Concavity between exact solutions for a sextic potential on the line

(a) A particle on the line has H = −d²/dx² + V with V = 9x⁶/4 − 9x⁴ − 9x²/2 (ħ²/2m = 1). E₀ is its lowest energy. Enclose E₀ using nearby potentials whose lowest states are known in closed form.
(b) A particle on the line has H = −d²/dx² + V with V = 9x⁶/4 − 9x⁴ − 15x²/2 (ħ²/2m = 1). E₀ is its lowest energy among odd states. The rest is as in (a).

Bounds, including those on roots, are rounded outwards (lower ones down, upper ones up). Gaps and percentages come from the rounded numbers as printed.

(a) The ground state has no node, so work among even states. By symmetry all formulas are written for x > 0.

Let λ be the coefficient of x² in V, here −9/2. The lowest level E(λ) is a minimum of linear functions, so it is concave. With φ = e^(3x²/2 − 3x⁴/8),
  Hφ = [(λ − 9/2)x² − 3]φ
  H(x²φ) = [(λ + 3/2)x⁴ − 15x² − 2]φ
  H(x⁴φ) = [(λ + 15/2)x⁶ − 27x⁴ − 12x²]φ
  H(x⁶φ) = [(λ + 27/2)x⁸ − 39x⁶ − 30x⁴]φ
At λ = 9/2 − 6N, H keeps polynomials of degree N in x², times φ. The N + 1 eigenfunctions so found have at most N nodes in x > 0, so they are the lowest.

N = 0, λ = 9/2: E = −3.

N = 1, λ = −3/2: the matrix [[−3, −2], [−6, −15]] has the characteristic polynomial E² + 18E + 33, with lowest root −9 − 4√3, between −15.9283 and −15.9282.

N = 2, λ = −15/2: the matrix [[−3, −2, 0], [−12, −15, −12], [0, −6, −27]] has the characteristic polynomial E³ + 45E² + 435E + 351, with lowest root between −31.5756 and −31.5755.

N = 3, λ = −27/2: the matrix [[−3, −2, 0, 0], [−18, −15, −12, 0], [0, −12, −27, −30], [0, 0, −6, −39]] has the characteristic polynomial (E + 9)(E³ + 75E² + 1251E − 999), with lowest root between −49.1151 and −49.115.

The chord from N = 1 to 2 lies under the curve, so E₀ ≥ (1/2)(−15.9283) + (1/2)(−31.5756) ≥ −23.752. The chord from N = 3 to 2, continued, lies over it: E₀ ≤ (3/2)(−31.5755) − (1/2)(−49.1151) ≤ −22.8057. The chord from N = 0 to 1, continued, lies over it: E₀ ≤ (3/2)(−15.9282) − (1/2)(−3) ≤ −22.3923.

So −23.7520 ≤ E₀ ≤ −22.8057, a gap of 9.1% of the zero-point energy (10.4). Numerically (uncertified) E₀ ≈ −23.48545. On the same scale the lower bound misses it by 2.6%, and the upper bounds −22.8057 and −22.3923 by 6.5% and 11%.

(b) Writing ψ = xf(|x|) makes f a radial function in 3 dimensions, with ∇²f = f″ + 2f′/x and weight x². Below, x stands for |x|.

Let λ be the coefficient of x² in V, here −15/2. With φ = e^(3x²/2 − 3x⁴/8),
  Hφ = [(λ − 3/2)x² − 9]φ
  H(x²φ) = [(λ + 9/2)x⁴ − 21x² − 6]φ
  H(x⁴φ) = [(λ + 21/2)x⁶ − 33x⁴ − 20x²]φ
  H(x⁶φ) = [(λ + 33/2)x⁸ − 45x⁶ − 42x⁴]φ
At λ = 3/2 − 6N, H keeps polynomials of degree N in x², times φ.

N = 0, λ = 3/2: E = −9.

N = 1, λ = −9/2: the matrix [[−9, −6], [−6, −21]] has the characteristic polynomial E² + 30E + 153, with lowest root −15 − 6√2, between −23.4853 and −23.4852.

N = 2, λ = −21/2: the matrix [[−9, −6, 0], [−12, −21, −20], [0, −6, −33]] has the characteristic polynomial E³ + 63E² + 987E + 2781, with lowest root between −40.1339 and −40.1338.

N = 3, λ = −33/2: the matrix [[−9, −6, 0, 0], [−18, −21, −20, 0], [0, −12, −33, −42], [0, 0, −6, −45]] has the characteristic polynomial E⁴ + 108E³ + 3414E² + 30348E + 2673, with lowest root between −58.4854 and −58.4853.

The chord from N = 1 to 2 lies under the curve, so E₀ ≥ (1/2)(−23.4853) + (1/2)(−40.1339) ≥ −31.8096. The chord from N = 3 to 2, continued, lies over it: E₀ ≤ (3/2)(−40.1338) − (1/2)(−58.4854) ≤ −30.958. The chord from N = 0 to 1, continued, lies over it: E₀ ≤ (3/2)(−23.4852) − (1/2)(−9) ≤ −30.7278.

A rough trial state does no better. Take f = φ = x^(29/2) e^(−3x²), so that f′/φ = 29/(2x) − 6x. Averaging over the normalized φ², ⟨xⁿ⁺²⟩/⟨xⁿ⟩ = (n + 32)/12, so ⟨1/x²⟩ = 2/5, ⟨x²⟩ = 8/3, ⟨x⁴⟩ = 68/9 and ⟨x⁶⟩ = 68/3. Then
  kinetic = ⟨36x² − 174 + 841/(4x²)⟩ = 96 − 174 + 841/10 = 61/10
  potential = ⟨9x⁶/4 − 9x⁴ − 15x²/2⟩ = 51 − 68 − 20 = −37
and E₀ ≤ 61/10 − 37 = −309/10 = −30.9.

So −31.8096 ≤ E₀ ≤ −30.9580, a gap of 7.6% of the height above the bottom of the well (11.2). Numerically (uncertified) E₀ ≈ −31.57556. On the same scale the lower bound misses it by 2.1%, and the upper bounds −30.9580, −30.7278 and −30.9000 by 5.5%, 7.6% and 6.0%.